Replacing the long-range repulsion in an 11-dot piece of the triangular lattice by a short-range lower bound

The dots, with one orbital each, lie on a triangular grid:

 1   2       3
   4   5   6
         7   8   9
              10  11

The 16 nearest-neighbour bonds are 1–2, 4–5–…–11, 1–4, 2–4, 2–5, 3–6, 5–7, 6–8, 8–10 and 9–11. The Hamiltonian is H = −t Σ hᵢⱼ + U Σ nᵢ↑nᵢ↓ + Σ Vᵢⱼnᵢnⱼ, where hᵢⱼ = Σσ (c†ᵢσ cⱼσ + h.c.) hops along a bond. Here t = 1 and U = 6, so energies are in units of t. The last sum has each pair of dots once. At r spacings apart, Vᵢⱼ is 2/r rounded to 0.01.

E₀ is the lowest energy of this finite extended Hubbard model with three electrons. How much of the repulsion can a short-range model keep, while staying below it as an operator?

Bounds are rounded outwards (lower ones down, upper ones up), and the uniform repulsion W is rounded down. Errors come from the printed numbers.

Up to one-body terms the repulsion is ½Σᵢⱼ Vᵢⱼnᵢnⱼ, with Vᵢᵢ = U. Some of its rows are:
dot 1: 6.00, 2.00, 0.67, 2.00, 1.15, 0.76, 0.76, 0.58, 0.46, 0.46, 0.38
dot 2: 2.00, 6.00, 1.00, 2.00, 2.00, 1.15, 1.00, 0.76, 0.58, 0.55, 0.46
dot 3: 0.67, 1.00, 6.00, 0.76, 1.15, 2.00, 1.00, 1.15, 1.00, 0.76, 0.67
dot 4: 2.00, 2.00, 0.76, 6.00, 2.00, 1.00, 1.15, 0.76, 0.55, 0.58, 0.46
dot 5: 1.15, 2.00, 1.15, 2.00, 6.00, 2.00, 2.00, 1.15, 0.76, 0.76, 0.58
dot 6: 0.76, 1.15, 2.00, 1.00, 2.00, 6.00, 2.00, 2.00, 1.15, 1.00, 0.76

Put xᵢ = nᵢ − ρᵢ, with ρ = (0.27, 0.32, 0.06, 0.32, 0.29, 0.3, 0.24, 0.29, 0.32, 0.32, 0.27) rounded from the symmetry-averaged density of H's numerical ground state, so that Σxᵢ = 0; all eigenvalues below are on such neutral vectors. If V − W is positive semidefinite on them, dropping ½x·(V − W)x can only lower the energy. This is Onsager's argument, and it leaves the repulsion W and a one-body potential. The simpler model's ground state, tried in the full H, also gives an upper bound. A uniform on-site W can be as large as V's least eigenvalue, 3.171, whose charge pattern is (0.17, −0.21, 0.15, −0.20, 0.50, −0.43, −0.25, 0.50, −0.21, −0.20, 0.17). With W = 3.17, the dropped term's mean in H's numerical ground state is spread over V's eigenvectors as follows.

eigenvalue v | ⟨x²⟩ along it | ½(v − 3.17)⟨x²⟩
3.171 | 0.2799 | 0.0001
3.497 | 0.2883 | 0.047
3.644 | 0.2429 | 0.058
3.959 | 0.2840 | 0.112
3.970 | 0.3091 | 0.124
4.110 | 0.2695 | 0.127
4.625 | 0.2542 | 0.185
5.399 | 0.1215 | 0.135
6.783 | 0.1151 | 0.208
9.218 | 0.0553 | 0.167

A small semidefinite program then chooses, for each of three ranges, a W that is positive semidefinite on neutral vectors and makes that mean nearly least, and V − W ⪰ 0 is checked exactly after rounding. The table has one entry of each symmetry class where some W isn't 0.

dot or pair | V | W on-site | W up to one bond | W up to two bonds
1 | 6.00 | 3.39 | 5.10 | 5.61
2 | 6.00 | 3.84 | 4.42 | 5.33
3 | 6.00 | 3.31 | 4.76 | 4.02
4 | 6.00 | 3.91 | 4.61 | 5.37
5 | 6.00 | 2.49 | 4.19 | 5.03
6 | 6.00 | 3.33 | 4.39 | 4.72
7 | 6.00 | 3.86 | 4.21 | 4.73
1–2 | 2.00 | 0 | 0.83 | 1.54
1–4 | 2.00 | 0 | 0.95 | 1.54
2–4 | 2.00 | 0 | 0.67 | 1.40
2–5 | 2.00 | 0 | 0.46 | 1.25
3–6 | 2.00 | 0 | 0.75 | 0.71
4–5 | 2.00 | 0 | 0.54 | 1.25
5–6 | 2.00 | 0 | 0.54 | 0.90
5–7 | 2.00 | 0 | 0.50 | 0.90
6–7 | 2.00 | 0 | 0.57 | 0.74
1–5 | 1.15 | 0 | 0 | 0.57
2–6 | 1.15 | 0 | 0 | 0.22
2–7 | 1.00 | 0 | 0 | 0.07
3–5 | 1.15 | 0 | 0 | 0.09
3–7 | 1.00 | 0 | 0 | −0.28
4–6 | 1.00 | 0 | 0 | 0.09
4–7 | 1.15 | 0 | 0 | 0.24
5–8 | 1.15 | 0 | 0 | 0.20

Each interacting model's energy is certified by Cholesky factorization in every spin sector, in about 0.02 s. The best determinant found gives −5.120, which is 0.196 above the last row's upper bound. Errors are measured from that bound, as shares of this correlation energy.

W | largest eigenvalue of V − W | dropped term's mean in H's state | Σ⟨nᵢ↑nᵢ↓⟩ in the simpler model | E₀ ≥ | E₀ ≤ | lower bound's error
none (Hartree) | 9.22 | 4.681 | 0.18 | −10.356 | −4.682 | 2571%
uniform on-site | 6.05 | 1.163 | 0.08 | −6.576 | −5.186 | 643%
on-site | 5.72 | 0.866 | 0.08 | −6.291 | −5.179 | 497%
up to one bond | 2.85 | 0.256 | 0.06 | −5.583 | −5.304 | 136%
up to two bonds | 0.83 | 0.073 | 0.05 | −5.393 | −5.312 | 39%
all of V | 0.00 | 0.000 | 0.05 | −5.317 | −5.316 | –

Cutting V off in the fluctuations x, while keeping the one-body potential, isn't safe. Taking U alone or U and the bonds' Vᵢⱼ as W leaves least eigenvalues of −2.83 and −3.08 in V − W, and gives energies of about −3.397 and −5.140, both above E₀.